Sharing out the kinetic energy in H₉⁸⁺ as a piece of the square lattice

Nuclei 1–9, each of charge 1, are fixed in the xy plane at (0,1), (1,0), (1,1), (1,2), (2,0), (2,2), (2,3), (3,1) and (3,2), in units of 0.6. An electron in ℝ³, at distances r₁, …, r₉ from them, has H = −½Δ − 1/r₁ − … − 1/r₉ in atomic units. How well do fragments of fewer than 9 nuclei bound its ground energy E from below?

Bounds are rounded outwards (lower ones down, upper ones up). Gaps, and the percentages of them closed, come from the printed bounds.

The point group C₂v makes the sites within {1,7}, {2,9}, {3,6} and {5,8} equivalent. The distances are
site | to 1,7 | to 2,9 | to 3,6 | to 4 | to 5,8
1 | 1.70 | 0.849, 1.90 | 0.6, 1.34 | 0.849 | 1.34, 1.8
2 | 0.849, 1.90 | 1.70 | 0.6, 1.34 | 1.2 | 0.6, 1.34
3 | 0.6, 1.34 | 0.6, 1.34 | 0.849 | 0.6 | 0.849, 1.2
4 | 0.849 (×2) | 1.2 (×2) | 0.6 (×2) | – | 1.34 (×2)
5 | 1.34, 1.8 | 0.6, 1.34 | 0.849, 1.2 | 1.34 | 0.849

If H is an average of Hamiltonians with charges on fewer sites, E is at least the average of their ground energies, since H's ground state is a trial state for each of these fragments. If each fragment's weight is shared among its images under C₂v, it's enough to match the total charges 2 on {1,7}, 2 on {2,9}, 2 on {3,6}, 1 on {4} and 2 on {5,8}. Single atoms do best with charge 9 each and the weights 2/9, 2/9, 2/9, 1/9 and 2/9, which gives E ≥ −40.5. For more sites, a search with linear programs picks weights, and charges in steps of 0.5. Beyond pairs it skips some sets of sites, favouring the most spread out. Pairs are certified in spheroidal coordinates, larger fragments by Birman–Schwinger.

With nearest-neighbour pairs:
−½Δ − 5/r₁ − 3.5/r₃ (sites 0.6 apart) ≥ −18.83, weight 2/5
−½Δ − 5/r₂ − 5/r₅ (sites 0.6 apart) ≥ −22.78, weight 2/5
−½Δ − 3/r₃ − 5/r₄ (sites 0.6 apart) ≥ −17.81, weight 1/5
The charges add up: (2/5)(5) = 2 on {1,7}; (2/5)(5) = 2 on {2,9}; (2/5)(3.5) + (1/5)(3) = 2 on {3,6}; (1/5)(5) = 1 on {4}; (2/5)(5) = 2 on {5,8}. So E ≥ −(2/5)(18.83) − (2/5)(22.78) − (1/5)(17.81) ≥ −20.21.

With all pairs:
−½Δ − 4.5/r₁ − 4.5/r₆ (sites 1.34 apart) ≥ −13.72, weight 1/9
−½Δ − 4.5/r₁ − 4.5/r₈ (sites 1.8 apart) ≥ −12.68, weight 2/9
−½Δ − 4.5/r₁ − 4.5/r₉ (sites 1.90 apart) ≥ −12.54, weight 1/9
−½Δ − 4.5/r₂ − 4.5/r₆ (sites 1.34 apart) ≥ −13.72, weight 1/3
−½Δ − 4.5/r₄ − 4.5/r₅ (sites 1.34 apart) ≥ −13.72, weight 2/9
The charges add up: (1/9)(4.5) + (2/9)(4.5) + (1/9)(4.5) = 2 on {1,7}; (1/9)(4.5) + (1/3)(4.5) = 2 on {2,9}; (1/9)(4.5) + (1/3)(4.5) = 2 on {3,6}; (2/9)(4.5) = 1 on {4}; (2/9)(4.5) + (2/9)(4.5) = 2 on {5,8}. So E ≥ −(1/9)(13.72) − (2/9)(12.68) − (1/9)(12.54) − (1/3)(13.72) − (2/9)(13.72) ≥ −13.36.

With triples:
−½Δ − 3/r₁ − 3/r₅ − 3/r₆ (sites 1.34, 1.34, 1.2 apart) ≥ −10.11, weight 2/3
−½Δ − 3/r₂ − 3/r₄ − 3/r₉ (sites 1.2, 1.70, 1.2 apart) ≥ −10.01, weight 1/3
The charges add up: (2/3)(3) = 2 on {1,7}; (1/3)(6) = 2 on {2,9}; (2/3)(3) = 2 on {3,6}; (1/3)(3) = 1 on {4}; (2/3)(3) = 2 on {5,8}. So E ≥ −(2/3)(10.11) − (1/3)(10.01) ≥ −10.08.

With quadruples:
−½Δ − 1.5/r₁ − 2.5/r₂ − 2.5/r₄ − 3/r₉ (sites 0.849, 0.849, 1.90, 1.2, 1.70, 1.2 apart) ≥ −10.10, weight 2/21
−½Δ − 2/r₁ − 2/r₂ − 2.5/r₆ − 1.5/r₈ (sites 0.849, 1.34, 1.8, 1.34, 1.34, 0.849 apart) ≥ −8.38, weight 8/35
−½Δ − 2/r₁ − 1.5/r₃ − 2/r₆ − 2/r₈ (sites 0.6, 1.34, 1.8, 0.849, 1.2, 0.849 apart) ≥ −8.27, weight 17/70
−½Δ − 2/r₁ − 2/r₃ − 2.5/r₆ − 2/r₈ ≥ −10.13, weight 8/105
−½Δ − 2.5/r₁ − 2.5/r₄ − 3/r₅ − 3/r₉ (sites 0.849, 1.34, 1.90, 1.34, 1.2, 1.34 apart) ≥ −11.65, weight 32/105
−½Δ − 2/r₂ − 2/r₃ − 2.5/r₆ − 2/r₈ (sites 0.6, 1.34, 1.34, 0.849, 1.2, 0.849 apart) ≥ −10.30, weight 11/210
The charges add up: (2/21)(1.5) + (8/35)(2) + (17/70)(2) + (8/105)(2) + (32/105)(2.5) = 2 on {1,7}; (2/21)(5.5) + (8/35)(2) + (32/105)(3) + (11/210)(2) = 2 on {2,9}; (8/35)(2.5) + (17/70)(3.5) + (8/105)(4.5) + (11/210)(4.5) = 2 on {3,6}; (2/21)(2.5) + (32/105)(2.5) = 1 on {4}; (8/35)(1.5) + (17/70)(2) + (8/105)(2) + (32/105)(3) + (11/210)(2) = 2 on {5,8}. So E ≥ −(2/21)(10.10) − (8/35)(8.38) − (17/70)(8.27) − (8/105)(10.13) − (32/105)(11.65) − (11/210)(10.30) ≥ −9.75.

All 9 nuclei together, with 10 Sturmian shells each, give −9.2316 ≤ E ≤ −9.2246 in 1.2 s. Gaps are measured from −9.2246.
fragments | site sets tried | lower | gap/(−E) | previous gap closed | added time
atoms | 5 | −40.5 | 339% | – | –
nearest-neighbour pairs | 4 | −20.21 | 119% | 65% | 0.5 s
all pairs | 20 | −13.36 | 45% | 62% | 0.7 s
triples | 18 | −10.08 | 9.3% | 79% | 12 s
quadruples | 14 | −9.75 | 5.7% | 39% | 38 s

By weight, the chosen pairs are 1.50 apart, against 1.13 over all 36 pairs. Searching again without one pair and its equivalents takes −13.36 to −13.55 for {4,5}, −13.47 for {2,6}, −13.45 for {1,8}, −13.40 for {1,6} and −13.40 for {1,9}. The pair bound lets each fragment choose its own state, with these uncertified moments:
state | ⟨−½Δ⟩ | ⟨1/r⟩ at 1,7 | ⟨1/r⟩ at 2,9 | ⟨1/r⟩ at 3,6 | ⟨1/r⟩ at 4 | ⟨1/r⟩ at 5,8
{1,6}, charges 4.5, 4.5 | 9.30 | 2.56 | – | 2.56 | – | –
{1,8}, charges 4.5, 4.5 | 9.87 | 2.50 | – | – | – | 2.50
{1,9}, charges 4.5, 4.5 | 9.93 | 2.50 | 2.50 | – | – | –
{2,6}, charges 4.5, 4.5 | 9.30 | – | 2.56 | 2.56 | – | –
{4,5}, charges 4.5, 4.5 | 9.30 | – | – | – | 2.56 | 2.56
all 9 | 2.3 | 1.05 | 1.13 | 1.69 | 1.56 | 1.12
On average they pay 9.50 of kinetic energy for 22.9 of attraction, where the real state pays 2.3 for 11.5.

The nuclei repel by at least 36.89, so the −20.21 from nearest-neighbour pairs, unlike the atoms' bound, puts this geometry above −0.5, the energy of hydrogen and 8 distant bare nuclei.